The lowest energy per electron in the pair-hopping model on the diamond lattice

Spin-½ electrons move on an infinite three-dimensional lattice with sites A and B in each cell. Each cell's bonds, with the far end's cell offset in brackets, are A–B, B–A(1,0,0), B–A(0,1,0), B–A(0,0,1). Each site has four bonds.

  H = Σ_bonds [−t T_ij − W P_ij] + Σ_sites U d_i,

with T_ij = Σ_σ (c†_iσ c_jσ + h.c.), n_i = n_i↑ + n_i↓, d_i = n_i↑ n_i↓ and P_ij = c†_i↑ c†_i↓ c_j↓ c_j↑ + h.c. Here t = 1, W = 2 and U = 2. What is the least x = x_c for which H + xN ≥ 0 at every electron number N? Then −x_c is the infimum of the energy per electron.

Bounds are rounded outwards (lower ones down, upper ones up), and Lanczos's values of Δ up; a tiny safety margin can shift even round values. Percentages come from the printed bounds.

A lower bound on x_c. A pair of energy Δ shows that x_c ≥ −Δ/2. At wave vector k the one-electron levels solve ε² − 4 − 2 cos k₁ − 2 cos k₂ − 2 cos k₃ − 2 cos(k₁ − k₃) − 2 cos(k₁ − k₂) − 2 cos(k₂ − k₃) = 0. Apply c†_A↑ c†_A↓ + c†_B↑ c†_B↓, summed over the cells R with phase exp(ik·R) at k = (0, 0, 0), to the empty lattice. Lanczos's recursion from this state has the diagonal elements −6, 0, 0, 0, 0 and squared couplings 16, 12, 20, 13.6. Two vectors give Δ = −3 − √(9 + 16) ≤ −8.0000, and further ones −8.3245, −8.4631 and −8.5102.
A larger basis has every configuration, up to translation, that H reaches in a few steps from a pair within one site. With 82 of them, the lowest Δ is about −8.463 at k = (0, 0, 0), −7.222 at (0, 0, π/2), −5.752 at (0, 0, π), −6.791 at (0, π/2, π/2), −4.323 at (0, π, π), −6.546 at (2π/3, 2π/3, 2π/3) and −4.224 at (π, π/2, −π/2). At k = (0, 0, 0) the proved bounds are:
steps | configurations | x_c is at least
1 | 10 | 4.0000
2 | 34 | 4.1622
3 | 82 | 4.2315
4 | 166 | 4.2554
6 | 478 | 4.2710
7 | 726 | 4.2731
One electron at k = (0, 0, 0) has energy at most −4.0000, so x_c ≥ 4, which is no better.

An upper bound. Spread the terms of one cell of H + xN over equivalent places in a cluster operator h. The whole is then a positive sum of symmetric copies of h, so if the empty state is lowest in each, it is an exact ground state. The table has the least x for which this was proved, with each type of term's total shared equally and with the shares optimized. All sites are equivalent. Sites are named by position, so B100 is site B of cell (1,0,0).
row | sites | bonds | equal weights | optimized | excess over 4.2731 | seconds
(a) | A000 B000 | 1 | 5.773 | 5.773 | 35% | <0.1
(b) | A000 B000 A001 | 2 | 5.845 | 5.373 | 26% | <0.1
(c) | A000 B000 A001 A010 | 3 | 6.254 | 5.149 | 20% | <0.1
(d) | A000 B000 A001 A010 A100 | 4 | 6.710 | 5.001 | 17% | <0.1
(e) | B000 A001 B001 A010 B010 A011 | 6 | 5.052 | 5.052 | 18% | 0.1
(f) | A000 B000 A001 B001 A010 A100 | 5 | 6.609 | 4.922 | 15% | 0.2
(g) | A001 B001 B010 A011 B100 A101 A110 | 7 | 5.315 | 4.941 | 16% | 0.5
(h) | A001 B001 A002 B010 A011 B011 A101 | 6 | 6.679 | 4.865 | 14% | 0.6
(i) | B000 A001 B001 A010 B010 B100 A101 A110 | 8 | 5.014 | 5.014 | 17% | 2
(j) | A011 B011 A012 A021 B101 B110 A111 B111 | 7 | 6.891 | 4.805 | 12% | 2

Row (a), with sites numbered from 1 as listed, has bonds 12. At x = 5.78, take
  h = −4 T_12 − 8 P_12 + 4(d_1 + d_2)/2 + 11.56(n_1 + n_2)/2.
With 1, 2, … electrons the lowest levels are all positive: about 1.78, 0.02, 15.34, 27.12. So x_c ≤ 5.78. The table's 5.773 has a separate certificate, not shown, with less rounded coefficients.

Row (b) has bonds 12 23. At x = 5.38, take
  h = −4(T_12 + T_23)/2 − 8(P_12 + P_23)/2 + 4.744(d_1 + d_3)/2 − 0.744 d_2 + 4.011(n_1 + n_3)/2 + 6.749 n_2.
The levels are all positive: about 0.69, 0.01, 2.92, 6.45, 17.39, 25.52. So x_c ≤ 5.38. The table's 5.373 has a separate certificate.

Row (d) has bonds 12 23 24 25. At x = 5.01, take
  h = −4(T_12 + T_23 + T_24 + T_25)/4 − 8(P_12 + P_23 + P_24 + P_25)/4 + 4(d_1 + d_3 + d_4 + d_5)/4 + 4.016(n_1 + n_3 + n_4 + n_5)/4 + 6.004 n_2.
The levels are all positive: about 0.30, 0.008, 1.23, 2.42, 3.77, 5.48, 7.24, 8.99, 17.21, 24.04. So x_c ≤ 5.01. The table's 5.001 has a separate certificate.

Row (f) has bonds 12 23 25 26 34. At x = 4.93, take
  h = −2.553(T_12 + T_25 + T_26)/3 − 1.182 T_23 − 0.265 T_34 − 5.471(P_12 + P_25 + P_26)/3 − 1.758 P_23 − 0.771 P_34 + 2.73(d_1 + d_5 + d_6)/3 − 0.104 d_2 + 0.443 d_3 + 0.931 d_4 + 2.589(n_1 + n_5 + n_6)/3 + 5.456 n_2 + 1.757 n_3 + 0.058 n_4.
The levels are all positive: about 0.003, 0.006, 0.13, 0.83, 1.92, 3.07, 4.53, 6.00, 8.10, 9.98, 17.53, 23.72. So x_c ≤ 4.93. The table's 4.922 has a separate certificate.

Row (j) is best, and equal weights reach only 5.014. Result: 4.2731 ≤ x_c ≤ 4.805. So no larger complex can lie more than 0.5319 per electron below the best of the trial states. The upper bound comes from row (j), by a separate certificate that is not shown.